A strict-correlation bound on the ground state of four electrons hopping on 9 sites of a simple cubic lattice

A finite lattice model has four spin-polarized electrons, at most one per site. The sites are A (1,1,0), B (2,1,0), C (2,0,1), D (0,1,1), E (1,1,1), F (2,1,1), G (0,2,1), H (1,2,1), J (2,2,1). The softened Coulomb pair energy 200/√(r² + 1) is rounded to w = 141, 115, 100, 89, 82, 76, 67 at squared distances r² = 1, 2, 3, 4, 5, 6, 8. An attraction −w to each of E, G and H (−200 on the site itself) gives the rounded site energies v = A −356, B −291, C −264, D −397, E −456, F −338, G −456, H −482, J −345. With n_i counting the particles on site i, the Hamiltonian is Ĥ = T + Σ v_i n_i + W, where W is the total repulsion and T hops with amplitude −t = −8 along the bonds AB, AE, BF, CF, DE, DG, EF, EH, FJ, GH, HJ. E₀ is its lowest eigenvalue.

Bounds are rounded outwards (lower ones down, upper ones up). Gaps come from the printed numbers.

The pair energies are
    B   C   D   E   F   G   H   J
A 141 100 115 141 115 100 115 100
B     115  82 115 141  76 100 115
C          82 115 141  67  82  89
D             141  89 141 115  82
E                 141 115 141 115
F                      82 115 141
G                         141  89
H                             141

Upper bounds. Without hopping, a best configuration (list of occupied sites) is AEGH, with repulsion 141 + 100 + 115 + 115 + 141 + 141 = 753 and site energy −1750, so E₀ ≤ −997. A trial vector from diagonalizing 126 states gives E₀ ≤ −1018.29, with ⟨n⟩ = A 0.05, B 0.19, C 0.13, D 0.21, E 0.81, F 0.51, G 0.99, H 0.99, J 0.13 (rounding makes them total 4.01). Gaps are relative to the 21.29 that hopping gains.

Lower bounds. For any potential u, Ĥ = (T + Σ (v_i + u_i) n_i) + (W − Σ u_i n_i). The first part describes free fermions, and is at least the sum of its lowest filled levels, which are rounded down here. The second is classical, and is at least its minimum over the 126 configurations.
1. Take u = 0. The filled levels sum to −486.89 − 456.71 − 454.18 − 394.91 = −1792.69. The classical minimum is 545, at ACGJ. So E₀ ≥ −1247.69 (gap 1078%).
2. Take u = −v, which leaves bare hopping. The filled levels sum to −21.96 − 12.13 − 8.00 − 3.34 = −45.43. The classical minimum is 753 − 1750 = −997, at AEGH (tied with BEGH, CEGH, DEGH, EFGH and EGHJ). So E₀ ≥ −1042.43 (gap 113%).
3. Take the mean field of the trial occupations, Σ_{j≠i} w_ij ⟨n_j⟩, rounded and shifted: u = (119, 49, 24, 112, 70, 53, 0, 46, 104). The filled levels sum to −459.30 − 434.69 − 386.41 − 288.50 = −1568.90. The classical minimum is 568 − 359 = 209, at ACDJ. So E₀ ≥ −1359.90 (gap 1605%).
4. Maximize over u, which is Kohn–Sham theory with the strictly correlated functional, and round: u = (92, 27, 0, 123, 175, 74, 130, 182, 81). The filled levels sum to −329.66 − 302.89 − 287.88 − 276.51 = −1196.94. The classical minimum is 753 − 579 = 174, at AEGH (tied with BEGH, CEGH, DEGJ, DEHJ, DFGH, EFGH and EGHJ). So E₀ ≥ −1022.94 (gap 22%).

Before u is rounded, mixtures of the free ground states and of the classical minima share one density, A 0.11, B 0.22, C 0.13, D 0.41, E 0.66, F 0.41, G 0.99, H 0.95, J 0.13 (uncertified; rounding makes them total 4.01). The determinant of the filled levels is itself a trial state, with energy at most −1014.1. The gap of 4.65 has two sources: the trial vector lies 2.21 above step 4's sum of levels and 2.44 above its classical minimum. Eight of the vector's likeliest configurations are
configuration | repulsion W | Σu | W − Σu above its minimum | probability
EFGH | 141 + 115 + 141 + 82 + 115 + 141 = 735 | 561 | 0 | 0.366
BEGH | 115 + 76 + 100 + 115 + 141 + 141 = 688 | 514 | 0 | 0.161
DFGH | 89 + 141 + 115 + 82 + 115 + 141 = 683 | 509 | 0 | 0.118
CEGH | 115 + 67 + 82 + 115 + 141 + 141 = 661 | 487 | 0 | 0.109
EGHJ | 115 + 141 + 115 + 141 + 89 + 141 = 742 | 568 | 0 | 0.101
AEGH | 141 + 100 + 115 + 115 + 141 + 141 = 753 | 579 | 0 | 0.027
DEGH | 141 + 141 + 115 + 115 + 141 + 141 = 794 | 610 | 10 | 0.024
BDGH | 82 + 76 + 100 + 141 + 115 + 141 = 655 | 462 | 19 | 0.021

Changing the hopping, with u optimized anew and each gap relative to that hopping's gain:
t | E₀ ≥, with u = 0 | E₀ ≥, best u | E₀ ≤ | gap
3 | −1246.3 | −1005.00 | −1003.62 | 21%
8 | −1247.7 | −1022.94 | −1018.29 | 22%
30 | −1275.8 | −1117.07 | −1105.43 | 11%
80 | −1492.0 | −1369.38 | −1349.81 | 5.5%
300 | −2676.3 | −2590.94 | −2562.02 | 1.8%